What does it cost to align the spins of Pt⁸⁺?

The platinum ion Pt⁸⁺ has 70 electrons and a fixed nucleus, with H = Σᵢ(−½∇ᵢ² − 78/rᵢ) + W (continuum, nonrelativistic, atomic units), where W sums 1/rᵢⱼ over 2415 pairs. Bound the lowest energy E(S) at total spin S = 0, 5, 11, 16, 21, 26, 30, 34 and 35, and compare it with the ground state's, E₀.

Bounds, including those on the percentage cost of full polarization, are rounded outwards (lower ones down, upper ones up). Gaps and percentages come from the printed numbers.

The Hartree–Fock determinant [Xe] 4f¹⁴ 5d² ³F gives E₀ ≤ −17314. A multiplet of spin S or more has a component with 35 + S electrons up and 35 − S down, which fill levels separately. Without W, shell n holds n² of each at −3042/n²:

S | up, by shell | down, by shell | Σ 1/(2n²) | E(S) ≥
0 | 1 + 4 + 9 + 16 + 5 | 1 + 4 + 9 + 16 + 5 | 21/5 | −25553
5 | 1 + 4 + 9 + 16 + 10 | 1 + 4 + 9 + 16 | 21/5 | −25553
11 | 1 + 4 + 9 + 16 + 16 | 1 + 4 + 9 + 10 | 1653/400 | −25143
16 | 1 + 4 + 9 + 16 + 21 | 1 + 4 + 9 + 5 | 3261/800 | −24800
21 | 1 + 4 + 9 + 16 + 25 + 1 | 1 + 4 + 9 | 289/72 | −24421
26 | 1 + 4 + 9 + 16 + 25 + 6 | 1 + 4 + 4 | 137/36 | −23153
30 | 1 + 4 + 9 + 16 + 25 + 10 | 1 + 4 | 131/36 | −22139
34 | 1 + 4 + 9 + 16 + 25 + 14 | 1 | 115/36 | −19435
35 | 1 + 4 + 9 + 16 + 25 + 15 | 0 | 65/24 | −16478

This already excludes S = 35 for the ground state. Smearing the 70 electrons to Gaussians of width s lowers their repulsion, and their difference from a screening charge (charges q shaped like exp(−r²/a²)) has a positive Coulomb energy. Dropping that square gives Onsager's inequality W ≥ Σᵢu(rᵢ) − D, with u(r) = maxₛ[Σq erf(r/√(a² + s²))/r − 1/(√(2π)s)] and D = ΣΣqq′/√(π(a² + a′²)). That leaves independent electrons, whose lowest levels we add up. In −½∇² − 78/r + u with no condition on the spin, (q, a) = (3.7, 0.027), (14.7, 0.1), (31.1, 0.31), (20.2, 0.74) gives D ≤ 6568.67 and, per electron, the lower bounds 1s² −2645.08, 2s² −448.35, 2p⁶ −432.56, 3s² −109.73, 3p⁶ −101.97, 3d¹⁰ −87.09, 4s² −27.65, 4p⁶ −24.24, 4d¹⁰ −17.87, 4f¹⁴ −9.28, 5s² −8.25, 5p⁶ −7.07, 5d² −5.08, so E₀ ≥ −11062.84 − 6568.67 ≥ −17632.

Refitting the screening for each S, and taking a determinant of that spin, brackets each excitation energy:

S | determinant | E(S) ≤ | E(S) ≥ | E(S) − E₀
0 | [Xe] 4f¹⁴ 5d² | −17314 | −17632 | 0 to 318
5 | [Kr] 4d¹⁰ 4f¹⁴ 5s 5p³ 5d⁵ 6s | −17306 | −17621 | 0 to 326
11 | [Kr] 4d¹⁰ 4f⁸ 5s 5p³ 5d⁵ 5f⁶ 6s | −17265 | −17571 | 0 to 367
16 | [Kr] 4d⁶ 4f⁷ 5s 5p³ 5d⁵ 5f⁷ 6s 6p³ 6d | −17181 | −17477 | 0 to 451
21 | [Ar] 3d¹⁰ 4s 4p³ 4d⁵ 4f⁷ 5s 5p³ 5d⁵ 5f⁷ 5g 6s 6p³ 6d⁵ | −17042 | −17324 | 0 to 590
26 | [Ar] 3d⁵ 4s 4p³ 4d⁵ 4f⁷ 5s 5p³ 5d⁵ 5f⁷ 5g⁶ 6s 6p³ 6d⁵ | −16533 | −16789 | 525 to 1099
30 | [Ne] 3s 3p³ 3d⁵ 4s 4p³ 4d⁵ 4f⁷ 5s 5p³ 5d⁵ 5f⁷ 5g⁹ 6s 6p³ 6d⁵ 6f | −16027 | −16258 | 1056 to 1605
34 | 1s² 2s 2p³ 3s 3p³ 3d⁵ 4s 4p³ 4d⁵ 4f⁷ 5s 5p³ 5d⁵ 5f⁷ 5g⁹ 6s 6p³ 6d⁵ 6f⁵ | −14077 | −14256 | 3058 to 3555
35 | 1s 2s 2p³ 3s 3p³ 3d⁵ 4s 4p³ 4d⁵ 4f⁷ 5s 5p³ 5d⁵ 5f⁷ 5g⁹ 6s 6p³ 6d⁵ 6f⁶ | −11342 | −11491 | 5823 to 6290

Here are the certificates for four of these rows. For S = 21, (q, a) = (3.4, 0.026), (13.2, 0.094), (24.4, 0.26), (27.9, 0.94) and D ≤ 5694.10 (the unrounded sum of self-energies near 177, 739, 914, 330 and cross terms near 519, 358, 114, 1315, 440, 788). For S = 26, (q, a) = (2.9, 0.024), (10.1, 0.079), (23.1, 0.25), (32.7, 0.86) and D ≤ 5215.46 (the unrounded sum of self-energies near 140, 515, 852, 496 and cross terms near 400, 301, 124, 1004, 432, 952). For S = 34, (q, a) = (3.2, 0.027), (10.8, 0.12), (25.3, 0.36), (30.1, 0.98) and D ≤ 4305.26 (the unrounded sum of self-energies near 151, 388, 709, 369 and cross terms near 317, 253, 111, 812, 372, 823). For S = 35, (q, a) = (3.3, 0.041), (12.3, 0.14), (28.6, 0.42), (25.6, 1.1) and D ≤ 4123.30 (the unrounded sum of self-energies near 106, 431, 777, 238 and cross terms near 314, 252, 86.6, 897, 320, 702). Lower bounds on the filled levels:

subshell | S = 21 | S = 26 | S = 34 | S = 35
1s | 1↑ 1↓ −2664.66 | 1↑ 1↓ −2684.25 | 1↑ 1↓ −2752.33 | 1↑ −2785.17
2s | 1↑ 1↓ −466.72 | 1↑ 1↓ −484.97 | 1↑ −529.27 | 1↑ −540.24
2p | 3↑ 3↓ −451.17 | 3↑ 3↓ −469.94 | 3↑ −518.84 | 3↑ −532.17
3s | 1↑ 1↓ −126.49 | 1↑ 1↓ −137.65 | 1↑ −158.95 | 1↑ −163.05
3p | 3↑ 3↓ −118.87 | 3↑ 3↓ −130.65 | 3↑ −153.58 | 3↑ −158.24
3d | 5↑ 5↓ −104.30 | 5↑ −117.75 | 5↑ −143.92 | 5↑ −148.74
4s | 1↑ −40.32 | 1↑ −44.64 | 1↑ −53.14 | 1↑ −54.71
4p | 3↑ −36.91 | 3↑ −41.34 | 3↑ −50.29 | 3↑ −52.03
4d | 5↑ −30.56 | 5↑ −35.29 | 5↑ −45.06 | 5↑ −46.80
4f | 7↑ −22.22 | 7↑ −27.39 | 7↑ −37.66 | 7↑ −39.31
5s | 1↑ −13.97 | 1↑ −15.08 | 1↑ −18.09 | 1↑ −18.62
5p | 3↑ −12.49 | 3↑ −13.58 | 3↑ −16.66 | 3↑ −17.22
5d | 5↑ −9.83 | 5↑ −10.90 | 5↑ −14.00 | 5↑ −14.53
5f | 7↑ −6.59 | 7↑ −7.54 | 7↑ −10.30 | 7↑ −10.73
5g | 1↑ −3.61 | 6↑ −3.97 | 9↑ −5.75 | 9↑ −6.05
6s | 1↑ −5.58 | 1↑ −5.84 | 1↑ −6.61 | 1↑ −6.80
6p | 3↑ −5.01 | 3↑ −5.26 | 3↑ −5.98 | 3↑ −6.17
6d | 5↑ −4.03 | 5↑ −4.26 | 5↑ −4.86 | 5↑ −5.00
6f | empty | empty | 5↑ −3.45 | 6↑ −3.51

So E(21) ≥ −11629.46 − 5694.10 ≥ −17324, E(26) ≥ −11572.71 − 5215.46 ≥ −16789, E(34) ≥ −9950.69 − 4305.26 ≥ −14256 and E(35) ≥ −7367.22 − 4123.30 ≥ −11491. As −16789 > −17314, every ground state of Pt⁸⁺ has S ≤ 25. S = 21 is not excluded: its determinant is 272 above the best one, but its gap is 282. Between neighbouring rows the bounds prove E(21) < E(26), E(26) < E(30), E(30) < E(34) and E(34) < E(35).

Each gap, split by evaluating the steps in the determinant, against its exchange energy X (uncertified):

S | gap | smearing loss | dropped square | the rest | X | gap/X
0 | 318 | 137 | 177 | 4 | 327 | 0.97
5 | 315 | 137 | 176 | 2 | 327 | 0.96
11 | 306 | 132 | 171 | 3 | 323 | 0.95
16 | 296 | 127 | 165 | 4 | 319 | 0.93
21 | 282 | 121 | 158 | 3 | 317 | 0.89
26 | 256 | 108 | 145 | 3 | 304 | 0.84
30 | 231 | 96 | 133 | 2 | 301 | 0.77
34 | 179 | 72 | 105 | 2 | 278 | 0.64
35 | 149 | 55 | 93 | 1 | 259 | 0.58

From S = 0 to 35 the antiparallel pairs, which no Fermi hole keeps apart, go from 1225 to 0, and the smearing loss from 42% to 21% of X. Full polarization costs between 33.6% and 35.7% of the total binding energy.